A particle in a wavy disc with the harmonics 3, 4 and 6

A hard wall follows (0.8ρ cos t, ρ sin t), with ρ = 1 + 0.1 cos 3t + 0.05 cos 4t + 0.02 cos 6t. Bound the lowest eigenvalue λ of the continuum −∇² inside.

Bounds, including those on the sums u and v, are rounded outwards (lower ones down, upper ones up). Percentages come from the printed bounds.

The area is 0.80516π, so Faber–Krahn gives λ ≥ 7.182. In polar coordinates, these two sums solve −∇²ψ = k²ψ exactly, for k = 2.71 and 2.83:

u = J₀(2.71r) + 0.06 J₁(2.71r) cos θ − 0.23 J₂(2.71r) cos 2θ + 0.6 J₃(2.71r) cos 3θ + 1.1 J₄(2.71r) cos 4θ + 0.4 J₅(2.71r) cos 5θ + 4.2 J₆(2.71r) cos 6θ
v = J₀(2.83r) + 0.01 J₁(2.83r) cos θ − 0.27 J₂(2.83r) cos 2θ + 0.49 J₃(2.83r) cos 3θ + 0.95 J₄(2.83r) cos 4θ + 0.36 J₅(2.83r) cos 5θ + 3 J₆(2.83r) cos 6θ

Along the part of the wall that symmetry doesn't repeat, with each term rounded to three decimals and left out if that gives zero:

t | r, θ | u on the wall | v on the wall
0° | 0.936, 0.0° | −0.066 + 0.029 − 0.104 + 0.134 + 0.085 + 0.008 + 0.019 = 0.105 | −0.119 + 0.005 − 0.125 + 0.120 + 0.085 + 0.009 + 0.017 = −0.008
15° | 0.893, 18.5° | −0.008 + 0.029 − 0.080 + 0.068 + 0.020 − 0.005 = 0.024 | −0.062 + 0.005 − 0.097 + 0.061 + 0.020 − 0.005 = −0.078
30° | 0.816, 35.8° | 0.104 + 0.027 − 0.029 − 0.030 − 0.043 − 0.004 − 0.007 = 0.018 | 0.051 + 0.004 − 0.035 − 0.027 − 0.043 − 0.005 − 0.007 = −0.062
45° | 0.796, 51.3° | 0.134 + 0.021 + 0.020 − 0.084 − 0.044 − 0.001 + 0.005 = 0.051 | 0.081 + 0.003 + 0.024 − 0.076 − 0.044 − 0.001 + 0.004 = −0.009
60° | 0.854, 65.2° | 0.048 + 0.014 + 0.062 − 0.105 − 0.010 + 0.005 + 0.010 = 0.024 | −0.006 + 0.002 + 0.076 − 0.095 − 0.010 + 0.005 + 0.009 = −0.019
75° | 0.943, 77.9° | −0.075 + 0.006 + 0.095 − 0.081 + 0.058 + 0.007 − 0.006 = 0.004 | −0.128 + 0.001 + 0.115 − 0.072 + 0.058 + 0.008 − 0.005 = −0.023
90° | 1.030, 90.0° | −0.181 + 0.110 + 0.116 − 0.032 = 0.013 | −0.230 + 0.131 + 0.115 − 0.029 = −0.013
105° | 1.082, 102.1° | −0.237 − 0.005 + 0.102 + 0.106 + 0.090 − 0.014 − 0.013 = 0.029 | −0.281 − 0.001 + 0.120 + 0.093 + 0.089 − 0.015 − 0.011 = −0.006
120° | 1.045, 114.8° | −0.197 − 0.010 + 0.072 + 0.161 − 0.019 − 0.011 + 0.030 = 0.026 | −0.245 − 0.001 + 0.085 + 0.142 − 0.019 − 0.012 + 0.027 = −0.023
135° | 0.924, 128.7° | −0.051 − 0.019 + 0.023 + 0.117 − 0.074 + 0.002 + 0.011 = 0.009 | −0.104 − 0.003 + 0.027 + 0.105 − 0.074 + 0.002 + 0.010 = −0.037
150° | 0.816, 144.2° | 0.104 − 0.027 − 0.029 + 0.030 − 0.043 + 0.004 − 0.007 = 0.032 | 0.051 − 0.004 − 0.035 + 0.027 − 0.043 + 0.005 − 0.007 = −0.006
165° | 0.778, 161.5° | 0.162 − 0.032 − 0.069 − 0.050 + 0.012 − 0.002 = 0.021 | 0.110 − 0.005 − 0.085 − 0.045 + 0.012 − 0.002 = −0.015
180° | 0.776, 180.0° | 0.165 − 0.034 − 0.086 − 0.087 + 0.045 − 0.004 + 0.007 = 0.006 | 0.113 − 0.006 − 0.106 − 0.079 + 0.045 − 0.004 + 0.006 = −0.031

A fine grid with a bound on the second derivative proves u ≥ 0.0028 and v ≤ −0.0042 on the whole wall. As v(0) = 1, a nodal domain of v lies inside, so λ ≤ 2.83² = 8.0089. If u were negative somewhere inside, that nodal domain would have the level 2.71², and so by Faber–Krahn an area of at least 0.7874π. For r ≤ 0.15, |Jₘ(x)| ≤ (x/2)ᵐ/m! gives u ≥ J₀(0.4065) − 0.018 > 0. The remaining area 0.78266π is too small. So u is positive, and by Barta λ ≥ 2.71² = 7.3441. Linear programs for the coefficients, which must leave a margin for the gaps in the grid, give:

highest order | lower | upper | gap/upper | time
0 | 4.92 | 9.62 | 49% | 0.1 s
1 | 5.16 | 9.37 | 45% | 0.2 s
2 | 6.04 | 9.06 | 33% | 0.2 s
4 | 7.37 | 7.97 | 7.5% | 0.3 s
7 | 7.55 | 7.78 | 3.0% | 0.4 s
11 | 7.616 | 7.707 | 1.2% | 0.7 s
17 | 7.650 | 7.672 | 0.29% | 1.1 s

The best lower bound, 7.650, beats Faber–Krahn by 6.5%.